Quenched free energy of a disordered frustrated Ising chain

Ising spins ± sit on an infinite chain. A step adds a spin, with weight x if it equals the last one, times y if it differs from the one before that. Steps are independently of type A with x = 3, B with x = 6 or C with x = 1, with probabilities 1/2, 1/4 and 1/4, and y = 3 throughout. Bound γ = lim ⟨ln Z⟩/N = −βf per step.

Bounds are rounded outwards (lower ones down, upper ones up), as are the least and greatest ratios below. Gaps come from the printed numbers.

The state is the last two spins, equal or not. From the old state (row) to the new (column), the transfer matrices are A = [3 3; 9 1], B = [6 3; 18 1] and C = [1 3; 3 1].

By Jensen, averaging Z itself bounds γ from above: (1/2)A + (1/4)B + (1/4)C = [13 12; 39 4]/4 has the characteristic polynomial 4λ² − 17λ − 104 and top eigenvalue (17 + 3√217)/8 ≈ 7.6491, so γ ≤ 2.0346. Multiplying each type's matrix by some c > 0 only adds ⟨ln c⟩ to γ, but can improve this annealed bound (Morita). Annealing shifts the types' frequencies to 0.477, 0.377 and 0.146, and c = (3, 2, 5) counters that. It gives [35 39; 105 13]/4, with eigenvalue (12 + √1054)/2 ≈ 22.2327, and subtracting (1/2) ln 3 + (1/4) ln 2 + (1/4) ln 5 leaves γ ≤ 1.9767. Such weights on runs of 2 and 3 steps give 1.97516 and 1.975004. From below, ln Z is convex in the entries' logarithms, so each entry may be replaced by its geometric mean: [2.711 3; 8.132 1] has eigenvalue 6.8683, and γ ≥ 1.9269.

End the product of matrices with the column e = (2, 3), which doesn't change γ. A step M after the k steps W multiplies Z by a weighted mean of the ratios of WMe's components to We's, whatever came earlier. So the mean logarithms of the least and greatest ratio bound γ.
k = 0: Ae = (15, 21): 7 to 15/2; Be = (21, 39): 21/2 to 13; Ce = (11, 9): 3 to 11/2. So (1/2) ln 7 + (1/4) ln(21/2) + (1/4) ln 3 ≤ γ ≤ (1/2) ln(15/2) + (1/4) ln 13 + (1/4) ln(11/2), or 1.835 ≤ γ ≤ 2.075.
k = 1: AAe = (108, 156): 36/5 to 52/7; ABe = (180, 228): 76/7 to 12; ACe = (60, 108): 4 to 36/7; BAe = (153, 291): 51/7 to 97/13; BBe = (243, 417): 139/13 to 81/7; BCe = (93, 207): 31/7 to 69/13; CAe = (78, 66): 78/11 to 22/3; CBe = (138, 102): 34/3 to 138/11; CCe = (38, 42): 38/11 to 14/3. So 1.928 ≤ γ ≤ 2.029.
k = 2: AAAe = (792, 1128): 94/13 to 22/3; AABe = (1224, 1848): 34/3 to 154/13; AACe = (504, 648): 54/13 to 14/3; ABAe = (1332, 1668): 139/19 to 37/5; ABBe = (1980, 2604): 11 to 217/19; ABCe = (900, 1044): 87/19 to 5; ACAe = (432, 768): 64/9 to 36/5; ACBe = (720, 1344): 12 to 112/9; ACCe = (240, 384): 32/9 to 4; BAAe = (1116, 2100): 700/97 to 124/17; BABe = (1764, 3468): 196/17 to 1156/97; BACe = (684, 1188): 396/97 to 76/17; BBAe = (1791, 3045): 7.302 to 199/27; BBBe = (2709, 4791): 301/27 to 11.490; BBCe = (1179, 1881): 627/139 to 131/27; BCAe = (666, 1470): 490/69 to 222/31; BCBe = (1134, 2586): 378/31 to 862/69; BCCe = (354, 726): 242/69 to 118/31; CAAe = (576, 480): 80/11 to 96/13; CABe = (864, 768): 144/13 to 128/11; CACe = (384, 288): 48/11 to 64/13; CBAe = (1026, 750): 125/17 to 171/23; CBBe = (1494, 1146): 249/23 to 191/17; CBCe = (714, 486): 81/17 to 119/23; CCAe = (276, 300): 50/7 to 138/19; CCBe = (444, 516): 222/19 to 86/7; CCCe = (164, 156): 26/7 to 82/19. The unrounded ratios give 1.951 ≤ γ ≤ 1.994.

Gaps are relative to the plain annealed bound's excess over the last row's midpoint, 0.0596.
k | sequences | γ ≥ | γ ≤ | gap | time
2 | 27 | 1.951 | 1.994 | 72% | <0.01 s
3 | 81 | 1.966 | 1.985 | 32% | <0.01 s
4 | 243 | 1.9708 | 1.9784 | 13% | <0.01 s
5 | 729 | 1.9735 | 1.9768 | 5.5% | <0.01 s
6 | 2,187 | 1.9742 | 1.9756 | 2.3% | 0.02 s
7 | 6,561 | 1.97471 | 1.97528 | 0.96% | 0.04 s
8 | 19,683 | 1.97483 | 1.97508 | 0.42% | 0.1 s
10 | 177,147 | 1.974946 | 1.974990 | 0.074% | 1 s

The periodic chain ABCA = [2376 552; 2664 712] grows at 2.0028 per step, above γ. Long pure stretches, with eigenvalues 2 + 2√7, (7 + √241)/2 and 4, give 1.9453, below γ.